The ground-state spin of Fe₈ as a butterfly with four outer sites

All 8 sites are Fe³⁺ (s = 5/2). H = Σ J Sᵢ·Sⱼ over 13 bonds (model values, cm⁻¹):
J = 140 on 1–3, 1–4, 2–3, 2–4
J = 40 on 3–5, 3–7, 4–6, 4–8
J = 25 on 1–2
J = 20 on 1–5, 1–6, 2–7, 2–8
Without diagonalizing, which total spin from 0 to 20 has the least energy E(S)? M is the total Sᶻ.

Bounds are rounded outwards (lower ones down, upper ones up). Differences and the percentage come from the printed bounds.

Lieb–Mattis fails on the loop 1–2–3–1, with its 3 antiferromagnetic bonds. A best collinear state turns 3, 4 down and frustrates 1–2, 1–5, 1–6, 2–7, 2–8, for an energy −5156.25 + 2×656.25 = −3843.75 and |M| = 10.

S(A) sums the spins on the sites A, and a ⊗ b → c gives the sizes of two spins and of their sum. In a coupled state Sᵢ acts as gᵢS(A) (projection theorem), with g = 1 at first. Joining A to B adds the energy K times the product S(A)·S(B), where K = Σ J gᵢgⱼ over the bonds between them:
  Align S(1,2,6) to 15/2: g = 1/3, inner bonds 25×6.25 + 20×6.25 = 281.25.
  Align S(5,8) to 5: g = 1/2.
  S(1,2,6) with S₄, 15/2 ⊗ 5/2 → 5: product (30 − 63.75 − 8.75)/2 = −21.25, K = 2×140×(1/3) + 40×(1/3) = 320/3, energy −6800/3; g scales by (63.75 − 21.25)/30 = 17/12 and −5/12.
  S(1,2,4,6) with S₇, 5 ⊗ 5/2 → 15/2: product (63.75 − 30 − 8.75)/2 = 12.5, K = 20×(17/36) = 85/9, energy 2125/18; g scales by (30 + 12.5)/63.75 = 2/3 and 1/3.
  S(1,2,4,6,7) with S₃, 15/2 ⊗ 5/2 → 5: product (30 − 63.75 − 8.75)/2 = −21.25, K = 2×140×(17/54) + 40×(1/3) = 2740/27, energy −58225/27; g scales by (63.75 − 21.25)/30 = 17/12 and −5/12.
  S(1,2,3,4,6,7) with S(5,8), 5 ⊗ 5 → 10: product (110 − 30 − 30)/2 = 25, K = 2×20×(289/648)×(1/2) + 40×(−5/12)×(1/2) + 40×(−85/216)×(1/2) = −590/81, energy −14750/81.
So min E ≤ 281.25 − 6800/3 + 2125/18 − 58225/27 − 14750/81 < −4205.9, with S = 10. A matrix-product state certifies E(10) ≤ −4397.7. Any sector with a lower bound above that is out.

Split H − (13745/36)M into solvable pieces, whose minima add up to a lower bound. M′ is a piece's own M:
  (125/18) S₃·S(5,7) − (125/4)M′ is least at 5/2 ⊗ 5 → 7/2: (125/18)×(−23/2) − (125/4)×(7/2) = −13625/72; likewise S₄·S(6,8)
  (235/36) S₃·S(1,5,7) − (235/6)M′ is least at 5/2 ⊗ 15/2 → 5: (235/36)×(−85/4) − (235/6)×5 = −48175/144; likewise S₃·S(2,5,7), S₄·S(1,6,8) and S₄·S(2,6,8)
  (25/4) S(1,2,3)² − (125/4)M′ is least at spin 3/2: (25/4)×(15/4) − (125/4)×(3/2) = −375/16; likewise S(1,2,4)²
  10 S(1,3,5)² − 70M′ is least at spin 5/2: 10×(35/4) − 70×(5/2) = −175/2; likewise S(1,4,6)², S(2,3,7)² and S(2,4,8)²
  (3635/36) S(1,2)·S(3,4) − (3635/36)M′ is least at 5 ⊗ 5 → 0: (3635/36)×(−30) − (3635/36)×0 = −18175/6
Bonds in several pieces get their full J: 2×25/2 = 25 on 1–2; 3635/36 + 20 + 25/2 + 235/36 = 140 on 1–3; 20 + 125/18 + 2×235/36 = 40 on 3–5 (and bonds equivalent by symmetry). The pieces' fields total 3635/36 + 2×70 + 2×235/6 + 2×125/4 = 13745/36 on 1, 2, 3, 4; 70 + 2×235/6 + 125/4 = 2155/12 on 5, 6, 7, 8. The field missing on single spins costs at most 4×(1820/9)×(5/2) = 18200/9. Subtract the squares' s(s+1) terms, 11025/8. The sum is −2×13625/72 − 4×48175/144 − 2×375/16 − 4×175/2 − 18175/6 − 18200/9 − 11025/8 = −153775/18, so at M = S, E(S) ≥ −153775/18 + (13745/36)S. That reaches −4397.7 at S ≈ 10.86, and excludes S ≥ 11.

A moment bound minimizes ⟨H⟩ requiring only ⟨O†O⟩ ≥ 0 for spin polynomials O of a given degree (at degree 3, scalars and vectors on connected sites), and that S² acts as S(S+1) in the moments used. Optimality adds two facts about a sector's lowest state: ⟨[H, Sᵢ·Sⱼ×Sₖ]⟩ = 0, and ⟨[O, [H, O]]⟩ ≥ 0 for O = Σ c Sᵢ·Sⱼ. Certified bounds on E(S) (costs are for S = 10), with a dash where one wasn't run:
S | multiplets | degree 1 (10 moments, <0.1 s) ≥ | degree 2 (128, 0.2 s) ≥ | + optimality (128, 0.4 s) ≥ | + degree 3 (645, 2 s) ≥ | trial ≤
0 | 2666 | −4865.5 | −4179.1 | – | – | –
1 | 7700 | −4941.8 | −4196.4 | – | – | –
2 | 11,900 | −4994.7 | −4218.4 | – | – | –
3 | 14,875 | −5044.2 | −4242.4 | – | – | –
4 | 16,429 | −5091.4 | −4267.0 | – | – | –
5 | 16,576 | −5136.5 | −4291.7 | – | – | –
6 | 15,520 | −5179.6 | −4315.9 | – | – | –
7 | 13,600 | −5220.9 | −4339.5 | – | – | –
8 | 11,200 | −5260.4 | −4362.4 | – | – | –
9 | 8680 | −5298.4 | −4384.4 | −4383.5 | −4374.2 | −4373.3
10 | 6328 | −5334.8 | −4404.9 | −4403.6 | −4398.0 | −4397.7
11 | 4333 | −5369.7 | −3979.8 | −3978.3 | −3965.8 | −3964.9
The spins not listed are already excluded.

Degree 1 removes none; degree 2 removes S = 0 to 9. E(10) is enclosed to 0.3 cm⁻¹ (0.0068% of 4397.7). So the ground state has S = 10, as the collinear state suggests. The lowest level of another spin lies between −4374.2 + 4397.7 = 23.5 and −4373.3 + 4398 = 24.7 cm⁻¹ higher.

Uncertified mean ⟨Sᶻᵢ⟩ at M = S = 10 in the last relaxation (trial state in brackets): 2.00 (2.00) on {1,2}, −1.96 (−1.96) on {3,4}, 2.48 (2.48) on {5,6,7,8}.